Lower bounds from smaller clusters, for charges (−3, −3, +3, +4) of masses (10, 5, 2, 1)

Four point charges move in continuous three-dimensional space, with H = Σ pᵢ²/2mᵢ + Σᵢ<ⱼ qᵢqⱼ/rᵢⱼ and ħ = 1. Particles 1 to 4 have charges −3, −3, +3, +4 and masses 10, 5, 2, 1. E is the bottom of the spectrum, at zero total momentum. Labels such as 13 name groups of particles. Bound E by splitting H.

Bounds are rounded outwards (lower ones down, upper ones up). Gaps, and percentages of them, come from the printed numbers.

If H is split into pieces, E is at least the sum of their ground energies. An attraction −g/r with kinetic energy νk²/2, where the momentum k is conjugate to the separation, has the ground energy −g²/(2ν). An isolated pair has ν = 1/mᵢ + 1/mⱼ:
attracting pairs | g | ν | energy alone
13 | 9 | 0.6 | −67.5
14 | 12 | 1.1 | −65.45
23 | 9 | 0.7 | −405/7
24 | 12 | 1.2 | −60

Drop the repulsions (12, 34) and divide each particle's kinetic energy equally among its attractions. Rounded down, the pairs get ν₁₃ = 0.3; ν₁₄ = 0.55; ν₂₃ = 0.35; ν₂₄ = 0.6, so E ≥ −½[81/0.3 + 144/0.55 + 81/0.35 + 144/0.6] ≥ −501.63. Better, particle 1 gives 0.76 to 13 and 0.24 to 14; 2 gives 0.98 to 23 and 0.02 to 24; 3 gives 0.62 to 13 and 0.38 to 23; 4 gives 0.49 to 14 and 0.51 to 24. Then ν₁₃ = ν₂₃ = 0.386; ν₁₄ = ν₂₄ = 0.514, and E ≥ −½[2 × 81/0.386 + 2 × 144/0.514] ≥ −490.01.

At zero total momentum p₁ can be eliminated, and any combination Σcₙpₙ with cⱼ − cᵢ = 1 (and c₁ = 0) is conjugate to the separation of i and j. A semidefinite program picks
k₁₃ = 0.378p₂ + p₃ + 0.21p₄, ν₁₃ = 0.442
k₁₄ = 0.267p₂ + 0.14p₃ + p₄, ν₁₄ = 0.723
k₂₃ = −0.47p₂ + 0.53p₃ − 0.163p₄, ν₂₃ = 0.479
k₂₄ = −0.324p₂ − 0.103p₃ + 0.676p₄, ν₂₄ = 0.753
To three decimals, Σνk² is 0.3p₂² + 0.599p₃² + 1.099p₄² + 0.2p₂·p₃ + 0.2p₂·p₄ + 0.2p₃·p₄, and twice the kinetic energy is 0.3p₂² + 0.6p₃² + 1.1p₄² + 0.2p₂·p₃ + 0.2p₂·p₄ + 0.2p₃·p₄. Unrounded, the latter minus the former is positive semidefinite. So E ≥ −½[81/0.442 + 144/0.723 + 81/0.479 + 144/0.753] ≥ −371.39.

A triple can also keep part of a repulsion. Each takes a positive part of the kinetic form, which fixes its three ν (rounded here, with their shares of the isolated values; the rest of each is spent in triples that lack that pair). Its energy is at least inf (hφ)/φ for its Hamiltonian h and any φ > 0 (Barta). Here log φ is a polynomial of 255 terms in compactified distances, and Bernstein expansions verify the infimum. With optimized shares:
134: potential −5.22/r₁₃ − 5.88/r₁₄ + 6/r₃₄, with ν₁₃ = 0.2988 (50%), ν₁₄ = 0.3746 (34%), ν₃₄ = 0.2657 (18%). Its pair 14 alone would have −46.15, and the triple is above −46.728.
234: potential −4.95/r₂₃ − 5.52/r₂₄ + 6/r₃₄, with ν₂₃ = 0.3144 (45%), ν₂₄ = 0.3910 (33%), ν₃₄ = 0.0746 (5.0%). Its pair 24 alone would have −38.96, and the triple is above −39.362.
123: potential −3.78/r₁₃ − 4.05/r₂₃ + 4.14/r₁₂, with ν₁₃ = 0.2643 (44%), ν₂₃ = 0.3029 (43%), ν₁₂ = 0.0088 (2.9%). Its pair 23 alone would have −27.08, and the triple is above −30.090.
124: potential −6.12/r₁₄ − 6.48/r₂₄ + 4.86/r₁₂, with ν₁₄ = 0.6484 (59%), ν₂₄ = 0.6771 (56%), ν₁₂ = 0.0079 (2.6%). Its pair 24 alone would have −31.01, and the triple is above −42.631.
So E ≥ −46.728 − 39.362 − 30.090 − 42.631 ≥ −158.82.

From above, 200 correlated Gaussians give E ≤ −133.02, in ball arithmetic. Relative to that energy:
pieces | E ≥ | gap | seconds
pairs, equal shares | −501.63 | 277% | –
pairs, tuned shares | −490.01 | 268% | –
pairs, mixed momenta | −371.39 | 179% | 0.03
triples | −158.82 | 19% | 63
Thus −158.82 ≤ E ≤ −133.02, from the row for triples. Triples close 89% of the gap that pairs leave.

The rest is uncertified. The triples' own trial energies add up to −157.58, so up to about 4.8% of their gap comes from bounding them, and the rest from the splitting. With the repulsions dropped, the best triples would give about −356. In the Gaussian state the repulsion is 58.8 (12) and 67.4 (34), or 53% of the pairs' gap of 238.37. Each triple's mean in that state exceeds its bound. The last column is the loss, relative to |E|, of the best splitting without that triple and its copies.
triple | mean | excess, over all copies | loss without it
134 | −38.564 | 8.164 | 21%
234 | −30.348 | 9.014 | 20%
123 | −26.842 | 3.248 | 19%
124 | −37.267 | 5.364 | 30%

The relaxations' optimal ⟨1/r⟩, beside the Gaussian state's:
pairs | coupling | pairs' optimum | triples' optimum | Gaussians
12 | +9 | dropped | 5.9 | 6.53
13 | −9 | 20.4 | 12 | 11.8
14 | −12 | 16.6 | 9.0 | 8.30
23 | −9 | 18.8 | 10 | 9.00
24 | −12 | 15.9 | 9.0 | 8.77
34 | +12 | dropped | 3.5 | 5.62